Size consistency of a 2-RDM bound: one N–H σ bond and two lone pairs of diaziridine with its N3–H7 bond stretched to 1.35 Å, far from 3 electrons in 4 orbitals of Cr(O)H

A. Diaziridine (CH₄N₂, SMILES C1NN1, with its heavy atoms numbered from the left), with its N3–H7 bond stretched from 1.02 to 1.35 Å. We keep 6 electrons in 4 localized RHF/cc-pVDZ orbitals, and freeze the other 18. Filled in the mean field: 1 = sp(N3), 2 = sp(N2), 3 = σ(N3–H7). Empty: 4 = σ*(N3–H7).

B. Cr(O)H, linear at the metal. It lies along z. Bond lengths in Å: Cr–O 1.61. We keep 3 electrons in 4 localized ROHF/def2-SVP orbitals of the doublet, and freeze the other 30. Filled in the mean field: 5 = πx(Cr–O). Half filled: 6 = dx²−y²(Cr). Empty: 7 = sd(Cr), 8 = πx*(Cr–O).

H = Σ h_pq E_pq + ½ Σ (pq|rs)(E_pq E_rs − δ_qr E_ps), where E_pq = a_p†a_q + b_p†b_q, and a and b annihilate up and down electrons. Our bounds are for this finite model, defined by these rounded integrals, with h_pq = h_qp, (pq|rs) = (qp|rs) = (rs|pq) and all others zero. All energies are in millihartree.
h11 = −2866, h22 = −2409, h33 = −2719, h44 = −2139, h55 = −1450, h66 = −1264, h77 = −973, h88 = −1266, h12 = 44, h13 = −192, h14 = −44, h23 = −58, h24 = −2, h34 = −404, h58 = −16, h67 = −5
(11|11) = 779, (11|22) = 272, (11|33) = 478, (11|44) = 481, (22|22) = 760, (22|33) = 274, (22|44) = 263, (33|33) = 636, (33|44) = 593, (44|44) = 603, (55|55) = 624, (55|66) = 354, (55|77) = 298, (55|88) = 427, (66|66) = 805, (66|77) = 415, (66|88) = 664, (77|77) = 313, (77|88) = 393, (88|88) = 662
(12|12) = 1, (13|13) = 32, (14|14) = 40, (23|23) = 2, (24|24) = 5, (34|34) = 176, (56|56) = 4, (57|57) = 8, (58|58) = 106, (67|67) = 15, (68|68) = 26, (78|78) = 7
(11|12) = −1, (11|13) = 11, (11|14) = −13, (11|23) = 7, (11|24) = 11, (11|34) = 160, (22|12) = −1, (22|13) = −6, (22|14) = −6, (22|23) = 4, (22|24) = −40, (22|34) = 36, (33|12) = −2, (33|13) = 40, (33|14) = 41, (33|23) = −8, (33|24) = 17, (33|34) = 44, (44|12) = −2, (44|13) = 27, (44|14) = 33, (44|23) = −9, (44|24) = 20, (44|34) = 17, (55|58) = −113, (55|67) = 3, (66|58) = 133, (77|58) = 42, (88|58) = 90, (88|67) = 8
(12|13) = 2, (12|14) = 3, (12|23) = −1, (12|34) = −2, (13|14) = 33, (13|23) = −2, (13|34) = 13, (14|23) = −3, (14|24) = 1, (14|34) = −4, (23|24) = −1, (23|34) = 11, (24|34) = −7, (56|57) = 2, (56|68) = 10, (57|68) = 1, (57|78) = 2, (58|67) = 3, (68|78) = −2

A and B are so far apart that they don't interact, but we treat them as one system, with one electron removed, so N = 8. Does the error of a lower bound add over the two, and how cheaply can we bound the energy E of the lowest singlet to within 1.5, using no density matrix that covers a whole molecule? The variational 2-RDM (two-electron reduced density matrix) lower bound, or bootstrap, is a semidefinite program. Its unknowns are the one- and two-body moments (expectation values), and it minimizes ⟨H⟩ under conditions that the true state meets. The moments that it finds, the minimizer, need not be those of any state. They can be taken real, and averaged over spin rotations, the changes of orbitals' signs that leave H unchanged and a common phase of A's orbitals. We start with the sum rules ⟨N⟩ = 8, ⟨E_pq N⟩ = 8⟨E_pq⟩ and ⟨S²⟩ = 0, and with ⟨O†O⟩ ≥ 0 for every O that removes two electrons (the P condition), adds two (Q) or moves one (G). At each step we try further conditions, going on to larger ones, up to a limit, if none gains much. We shortlist them by their results, and from that list keep the cheapest that meets the target, or else the cheapest that gains at least half as much as the best.

For orbital 1, say, α1 = a1†a1, β1 = b1†b1, α1′ = 1 − α1, n1 = E11, m1 = 2 − n1, q1 = n1 − 1, S1 is its spin, and z1, s1 and d1 project on zero, single and double occupation. A configuration lists the number of electrons in each orbital. The upper bound comes from a trial state, here the lowest singlet eigenvector, at −12273.42. Its main configurations, with their weights rounded down, are 22202000 55.8%, 22201001 35.2%, 22200002 5.8%, 22022000 1.5%, 22021001 0.98%, 22020002 0.16%. Numbers are computed in floating point unless they are called proved. Proved bounds are rounded outwards. Unproved energies and gains can be off by 1 in their last digit, as we round them so that they add up. Working uses the printed numbers, an expectation value given without working uses the unrounded moments, and a 0 may be a small number rounded.

The best way to share the electrons is A with 6 electrons and spin 0, at −9818.12, and B with 2 electrons and spin 0, at −2455.30. On each alone, P, Q and G leave gaps of 0.00 and 0.00, which add up to 0.00. H has no terms that link A and B, so equally good minimizers can differ in the moments that do, and a difference or violation there may cost no energy.

Step 1. P, Q and G give −12329.23, which leaves a gap of 55.81. We show a few of the moments, rounded, in units of 10⁻³. We mostly pick ones that differ a lot from the trial state's, or that a test below depends on.
moment | meaning | trial state | minimizer
n6 | electrons in dx²−y²(Cr) of B | 0 | 427
q5 | excess electrons in πx(Cr–O) of B | 516 | 603
m1n4 | holes in sp(N3) of A times electrons in σ*(N3–H7) of A | 7 | 112
m3n4 | holes in σ(N3–H7) of A times electrons in σ*(N3–H7) of A | 113 | 192
n6q8 | electrons in dx²−y²(Cr) of B times excess electrons in πx*(Cr–O) of B | 0 | −413
S1·S6 | spin correlation of sp(N3) of A and dx²−y²(Cr) of B | 0 | −151
E31 | an electron from sp(N3) of A to σ(N3–H7) of A | 12 | 212
Against the trial state, the minimizer changes the terms of H that move no electrons by −26.7. Among the others, it saves most on moving an electron from sp(N3) of A to σ(N3–H7) of A (−57.6).

From the trial state to the minimizer, A's mean number of electrons goes 6.0000 → 5.5573, its variance 0.0000 → 0.0409 and its squared spin 0.0000 → 0.3744. A's energy changes by +165.067, and B's by −220.874.

At each step we separately build a bound on each molecule's own energy, and may reserve a numbered test for one of them, even if other kinds of test promise more. To find the other numbered tests, we scan thousands of simple inequalities at the minimizer, and pick a few that it breaks, favouring short ones with a large estimated gain.

(1) An odd number of electrons in sp(N2) of A, σ(N3–H7) of A and σ*(N3–H7) of A leaves a net spin. With Y = 2 m1 + m2 + m3 − n4 − 1 and T = S2 + S3 + S4, Y + 2Tz is odd, so its square is at least 1, and averaging over rotations gives 3Y² + 4T² ≥ 3.
⟨Y²⟩ = ⟨1 − m2 − m3 + 3 n4 + 8 z1 + 2 z2 + 2 z3 + 2 d4 + 4 m1m2 + 4 m1m3 − 4 m1n4 + 2 m2m3 − 2 m2n4 − 2 m3n4⟩ = 1000 − 57 − 272 + 3(125) + 8(6) + 2(0) + 2(32) + 2(51) + 4(2) + 4(10) − 4(112) + 2(3) − 2(27) − 2(192) = 428
⟨T²⟩ = ⟨¾ s2 + ¾ s3 + ¾ s4 + 2 S2·S3 + 2 S2·S4 + 2 S3·S4⟩ = ¾(57) + ¾(207) + ¾(24) + 2(−2) + 2(0) + 2(−3) = 206
⟨3Y² + 4T² − 3⟩ = 3(428) + 4(206) − 3000 = −892, which is impossible. The trial state gives 0.

Erdahl's T1 condition is ⟨O†O + OO†⟩ ≥ 0 for any sum O of products of three annihilators. The three-body terms cancel.
(2) This tests the amplitude for moving an electron from sp(N3) of A to σ(N3–H7) of A with the T1 operators u = a1b3a4, v = a3b3a4 and w = a1a3b4, writing (u,v) for ⟨u†v + vu†⟩.
(u,u) = ⟨α1β3α4 + α1′β3′α4′⟩ = ⟨½ n4 + ¼ m1m3 − ¼ m1n4 − ¼ m3n4 − ⅓ S1·S3 + ⅓ S1·S4 − ⅓ S3·S4⟩ = ½(125) + ¼(10) − ¼(112) − ¼(192) − ⅓(1) + ⅓(0) − ⅓(−3) ≈ −10.3, which is already impossible
(v,v) = ⟨α3β3α4 + α3′β3′α4′⟩ = ⟨½ n4 + z3 − ½ m3n4⟩ = ½(125) + 32 − ½(192) = −1.5, which is already impossible
(w,w) = ⟨α1α3β4 + α1′α3′β4′⟩ = ⟨½ n4 + ¼ m1m3 − ¼ m1n4 − ¼ m3n4 + ⅓ S1·S3 − ⅓ S1·S4 − ⅓ S3·S4⟩ = ½(125) + ¼(10) − ¼(112) − ¼(192) + ⅓(1) − ⅓(0) − ⅓(−3) ≈ −9.7, which is already impossible
(u,v) = ⟨−a3†a1β3′ + a3†a1α4⟩ = ⟨−½ m3E31 + ⅙ E31n4 − ⅙ E41E34⟩ = −½(2) + ⅙(70) − ⅙(−37) ≈ 16.8
(u,w) = ⟨−a3†b4†b3a4⟩ = ⟨⅔ S3·S4⟩ = ⅔(−3) = −2
(v,w) = ⟨a4†b3†b4a1⟩ = ⟨⅙ E31n4 + ⅓ E41E34⟩ = ⅙(70) + ⅓(−37) ≈ −0.7
For O = 4u − 3v + 2w, (O,O) = 16(−10.3) + 9(−1.5) + 4(−9.7) − 24(16.8) + 16(−2) − 12(−0.7) ≈ −644, which is impossible. The trial state gives 5.2.

(3) Let F be the part of H on molecule B.
Diagonalizing it for each number of electrons and spin that can occur there, and rounding down to eighths, shows that F is at least: (0, 0) 0, (1, ½) −1451.5, (2, 0) −2455.375, (2, 1) −2395.125, (3, ½) −2851.25, (3, 3/2) −2693.625, (4, 0) −2802.625, (4, 1) −2832.625, (4, 2) −2568, (5, ½) −2500.875, (5, 3/2) −2343.25, (6, 0) −1565.75, (6, 1) −1619.75, (7, ½) 7.625, (8, 0) 2370.
With X = n5 + n6 + n7 + n8 − 2, it follows that F ≥ L = −2455.375 − 396 X. This is a subsystem constraint.
As plain numbers, the minimizer has ⟨F⟩ = −2676.17 and ⟨X⟩ = 0.4427, so ⟨F − L⟩ = −2676.17 + 2455.375 + 396(0.4427) ≈ −45.49, which is impossible. The trial state gives 0.08.

T2 is like T1, but for products of a creator followed by two annihilators. T2′ extends T2 by letting each of its two squares add its own single annihilators, on any of the same orbitals, to O. Braces limit O to some orbitals. Three sets in braces give the orbitals for each of O's three factors. We can ask that a few orbitals have a positive reduced density matrix, with only the electron numbers and spins that the other orbitals can complete. Its higher moments are new unknowns, shared with any other condition on those orbitals. The Brillouin conditions are ⟨[H, E_pq]⟩ = 0, which holds in any eigenstate.
A condition's cost is its number of Lagrange multipliers: one for an equation or inequality, and r(r + 1)/2 for each spin block with r rows, which makes 6304 for P, Q and G. Its least eigenvalue is that of its matrix at the current minimizer, in the moments' units, with a row for each distinct product of operators. Its gain is the rise in the bound when we add it and solve again. A density matrix has a row for each allowed state. Higher moments are chosen to make the least eigenvalue as large as possible, even where kept conditions share them.
We usually include T1 or T2 on one whole molecule, drawn at random. To search for good orbitals for another condition, we estimate the gains of many choices, solve with up to three of the most promising, and list the best. Other candidates may just take the orbitals of a numbered test. In all we solve with 12 conditions, and list 10.
condition | cost | least eigenvalue | gain
(1) alone | 1 | – | 19.08
(3) alone | 1 | – | 43.08
Brillouin conditions | 28 | – | 0.00
T1 on {1,3,4} | 37 | −35 | 15.60
T1 on {4}{1,3}{1,2,3} | 42 | −42 | 24.30
T2 on {6}†{3,4}{1,2,4} | 81 | −38 | 5.95
density matrix of {5,6,8} | 105 | −2.1 | 27.64
density matrix of {1,3,4} | 105 | −2.2 | 22.11
T2′ on {5,6,8}†{4}{1,2,3,4} | 675 | −37 | 8.55
T2 on {5,6,7,8} | 2380 | −20 | 2.02
Nothing comes from the Brillouin conditions, since P, Q and G are the same in any orbitals, so that no rotation of the minimizer can lower its energy. We keep (3) alone, and the gap falls to 12.73.

Step 2.
moment | meaning | trial state | minimizer
n6 | electrons in dx²−y²(Cr) of B | 0 | 335
m3n4 | holes in σ(N3–H7) of A times electrons in σ*(N3–H7) of A | 113 | 162
n6q8 | electrons in dx²−y²(Cr) of B times excess electrons in πx*(Cr–O) of B | 0 | −297
S5·S6 | spin correlation of πx(Cr–O) of B and dx²−y²(Cr) of B | 0 | −105
E31 | an electron from sp(N3) of A to σ(N3–H7) of A | 12 | 144

A's mean number of electrons goes 6.0000 → 5.6928, its variance 0.0000 → 0.0547 and its squared spin 0.0000 → 0.2491. A's energy changes by +109.01, and B's by −121.74.

(4) X = q5 + n6 + n7 + q8, the electrons in molecule B less 2, takes integer values, so X² ≥ X.
⟨X⟩ = ⟨q5 + n6 + n7 + q8⟩ = 366 + 335 + 112 + (−505) = 308
⟨X²⟩ = ⟨2 + n6 + n7 − s5 + 2 d6 + 2 d7 − s8 + 2 q5n6 + 2 q5n7 + 2 q5q8 + 2 n6n7 + 2 n6q8 + 2 n7q8⟩ = 2000 + 335 + 112 − 462 + 2(6) + 2(11) − 356 + 2(62) + 2(−29) + 2(−474) + 2(28) + 2(−297) + 2(−46) = 151
⟨½X(X − 1)⟩ = ½(151) − ½(308) = −78.5, which is impossible. The trial state gives 0.

(5) An odd number of electrons in sp(N3) of A and σ*(N3–H7) of A leaves a net spin. With Y = m1 + 2 m3 − n4 − 1 and T = S1 + S4, Y + 2Tz is odd, so 3Y² + 4T² ≥ 3.
⟨Y²⟩ = ⟨1 − m1 + 3 n4 + 2 z1 + 8 z3 + 2 d4 + 4 m1m3 − 2 m1n4 − 4 m3n4⟩ = 1000 − 166 + 3(97) + 2(6) + 8(32) + 2(43) + 4(6) − 2(84) − 4(162) = 687
⟨T²⟩ = ⟨¾ s1 + ¾ s4 + 2 S1·S4⟩ = ¾(155) + ¾(11) + 2(1) = 126.5
⟨3Y² + 4T² − 3⟩ = 3(687) + 4(126.5) − 3000 = −433, which is impossible. The trial state gives 0.8.

A triangle inequality says that the probabilities of an occupation pattern on three spin orbitals and of its opposite have a nonnegative sum.
We solve with 12 conditions, and list 10.
condition | cost | least eigenvalue | gain
(5) alone | 1 | – | 5.51
(4) alone | 1 | – | 12.42
density matrix of {1,3,4} | 105 | −1.6 | 11.45
density matrix of {5,6,8} | 105 | −1.2 | 0.00
(5) for every choice of orbitals | 168 | – | 10.59
T2 on {2,3,4,6}†{4}{1,3} | 172 | −7.1 | 0.02
T1 on {1,4}{1,2,3}{2,3,4} | 181 | −30 | 12.55
T1 on {5,6,7,8} | 220 | −9.6 | 0.00
T2′ on {1,3,4} | 606 | −5.3 | 1.67
all triangle inequalities | 1120 | −13 | 4.64
The last addition has cut the gain of the density matrix of {5,6,8} from 27.64 to 0.00. We keep (4) alone, and the gap falls to 0.31.

In place of our additions, the density matrices of {1,2,3,4} and {5,6,7,8} would treat each molecule exactly, cost 1890 and leave 0.00. Since H conserves A's number of electrons, we could also fix it with further sum rules, and take the least of the bounds for all possible numbers. For those nearest the trial state's, P, Q and G alone then give −12246.39 for 5, −12273.42 for 6 and −10926.86 for 7.

Our two additions cost 2, and meet the target. Leaving out each addition in turn would lose 3.44 and 12.42. For comparison, P, Q and G would leave 19.67 with all of T1 at a cost of 15792, or 37.56 with all of T2′ at a cost of 164856.

For the conditions that we kept, the Lagrange multipliers write H as a constant plus terms with nonnegative expectation values (a sum-of-squares certificate, too long to print). Rounding them and the trial state, checking in exact arithmetic and rounding the result outwards proves −12273.74 ≤ E ≤ −12273.42.
Evaluating the certificate in the trial state shows where the remaining gap is, rounded so as to add up: 0.12 in P, 0.01 in Q, 0.10 in G and 0.08 in (3). The other condition has under 0.01.